Sturmian bounds for H₈⁷⁺ as a piece of the honeycomb lattice

Nuclei 1–8, each of charge 1, are fixed in the xy plane at (0,0), (1,1), (3,1), (4,0), (6,0), (7,1), (9,1) and (10,0), with x in units of 0.3 and y in units of 0.3√3. An electron in ℝ³, at distances r₁, …, r₈ from them, has H = −½Δ − 1/r₁ − … − 1/r₈ in atomic units. We enclose its ground energy E.

Bounds are rounded outwards (lower ones down, upper ones up), and the ratios Mv/v up for E's lower bound and down for its upper one. Gaps and percentages of −E come from the printed bounds.

The point group C₂v makes the sites within {1,8}, {2,7}, {3,6} and {4,5} equivalent. The table gives the distances Rᵢⱼ, the potential of the other charges Zⱼ, and ⟨H⟩ (rounded up) in each nucleus's own 1s orbital. Distances, overlaps and matrices are shown rounded, but used unrounded.
site | to 1 | to 2 | to 3 | to 4 | to 5 | to 6 | to 7 | to 8 | Σ Zⱼ/Rᵢⱼ | 1s energy
1 | 0 | 0.6 | 1.04 | 1.2 | 1.8 | 2.16 | 2.75 | 3 | 5.18 | −4.39
2 | 0.6 | 0 | 0.6 | 1.04 | 1.59 | 1.8 | 2.4 | 2.75 | 6.26 | −4.78
3 | 1.04 | 0.6 | 0 | 0.6 | 1.04 | 1.2 | 1.8 | 2.16 | 7.11 | −5.28
4 | 1.2 | 1.04 | 0.6 | 0 | 0.6 | 1.04 | 1.59 | 1.8 | 7.28 | −5.40
Site 4 gives E ≤ −5.40, and merging all 8 units of charge gives E ≥ −32.

In the inner product of −½Δ + k²/2, k/rᵢ = Σₙ Pᵢₙ/n, where Pᵢₙ projects on the n² Sturmians of shell n about site i (hydrogen orbitals, all with exponent k). So H ≥ −k²/2 exactly when K = Σ ZᵢPᵢₙ/n is at most k (Birman–Schwinger). Past shell N, replacing 1/n by 1/(N+1) raises K and gives a lower bound on E, while replacing it by 0 gives an upper bound. As Σₙ Pᵢₙ = 1, either leaves a finite matrix.

For N = 1, K ≤ 4 + ½Σ ZᵢPᵢ₁, and that sum's nonzero eigenvalues are those of Mᵢⱼ = S(Rᵢⱼ)Zⱼ, with the overlap S(R) = (1+kR)e^(−kR). For a positive v, the top one lies between the least and greatest (Mv)ᵢ/vᵢ (Collatz–Wielandt). At k = 4.8, S(0.6) = 0.218, S(1.04) = 0.041, S(1.2) = 0.021, S(1.59) = 0.0042, S(1.8) = 0.0017 and the rest are under 0.0005. Here are M, with its columns summed over equivalent sites, and a v:
M | 1,8 | 2,7 | 3,6 | 4,5 | v | Mv/v
1 | 1.000 | 0.218 | 0.041 | 0.023 | 1 | 1.283
2 | 0.218 | 1.000 | 0.220 | 0.045 | 1 | 1.483
3 | 0.041 | 0.220 | 1.021 | 0.259 | 1 | 1.541
4 | 0.023 | 0.045 | 0.259 | 1.218 | 1 | 1.545
So K ≤ 4 + 1.545/2 ≤ 4.8, and E ≥ −11.52.
For the upper bound, K ≥ Σ ZᵢPᵢ₁. At k = 2.6, S(0.6) = 0.538, S(1.04) = 0.248, S(1.2) = 0.182, S(1.59) = 0.083, S(1.8) = 0.053, S(2.16) = 0.024, S(2.4) = 0.014, S(2.75) = 0.0064 and S(3) = 0.0036. Here are M, with its columns summed over equivalent sites, and a v:
M | 1,8 | 2,7 | 3,6 | 4,5 | v | Mv/v
1 | 1.004 | 0.544 | 0.272 | 0.235 | 6 | 2.613
2 | 0.544 | 1.014 | 0.591 | 0.331 | 8 | 2.615
3 | 0.272 | 0.591 | 1.182 | 0.786 | 10 | 2.682
4 | 0.235 | 0.331 | 0.786 | 1.538 | 11 | 2.621
So K reaches 2.613 ≥ 2.6, and E ≤ −3.38.

More shells, with k tuned, give these bounds in interval arithmetic. Only functions invariant under C₂v are needed, as the ground state is positive.
N | functions | tail 8/(N+1) | lower | upper | gap/(−E) | time
1 | 4 | 4 | −11.3 | −3.4 | 110% | 20 ms
2 | 16 | 8/3 | −8.18 | −5.09 | 43% | 10 ms
3 | 40 | 2 | −7.49 | −6.17 | 18% | 20 ms
4 | 80 | 8/5 | −7.30 | −6.77 | 7.4% | 20 ms
6 | 224 | 8/7 | −7.221 | −7.132 | 1.2% | 60 ms
8 | 480 | 8/9 | −7.209 | −7.181 | 0.39% | 0.2 s
12 | 1456 | 8/13 | −7.2037 | −7.1973 | 0.089% | 1.7 s
13 | 1820 | 4/7 | −7.2033 | −7.1983 | 0.069% | 2.7 s
From N = 8 to 13 the gap falls like N^−3.5. The upper bound passes site 4's −5.40 by N = 3. An uncertified Ritz calculation in 380 Gaussians gives −7.2013.

A cut only misprices the weight beyond it. Here, uncertified, are the N = 13 trial state's weights ⟨Pᵢₙ⟩ in percent, the Gaussians' ⟨1/rᵢ⟩ = −∂E/∂Zᵢ, and the same derivative of the N = 2 lower bound.
site | n=1 | 2 | 3 | 4 | 5 | 6 | n>6 | ⟨1/rᵢ⟩ | at N=2
1 | 3.1 | 12.3 | 24.5 | 26.6 | 17.5 | 8.2 | 7.8 | 0.726 | 1.16
2 | 8.9 | 21.2 | 27.7 | 22.2 | 11.4 | 4.4 | 4.2 | 0.919 | 1.35
3 | 28.5 | 35.1 | 23.2 | 8.6 | 2.7 | 0.9 | 1.0 | 1.38 | 1.70
4 | 39.4 | 39.1 | 15.2 | 4.3 | 1.0 | 0.4 | 0.6 | 1.59 | 1.84
So ⟨−½Δ⟩ ≈ −7.201 + 2×0.726 + 2×0.919 + 2×1.38 + 2×1.59 ≈ 2.0. Cutting only some sites from 8 shells to 2 drops the lower bound from −7.209 to −7.611 for {1,8} (5.6% of −E), −7.474 for {2,7} (3.7%), −7.290 for {3,6} (1.1%) and −7.251 for {4,5} (0.58%).

Changing the charge of {2,7}, at N = 8:
charge | E
0.25 | [−5.879, −5.861]
0.5 | [−6.313, −6.293]
0.75 | [−6.755, −6.732]
1 | [−7.209, −7.181]
1.25 | [−7.678, −7.643]
1.5 | [−8.166, −8.118]
E is concave in it, with slope −2⟨1/r₂⟩. So the chords from 1 to 0.25 and 1.5 prove 0.86 ≤ ⟨1/r₂⟩ ≤ 0.985.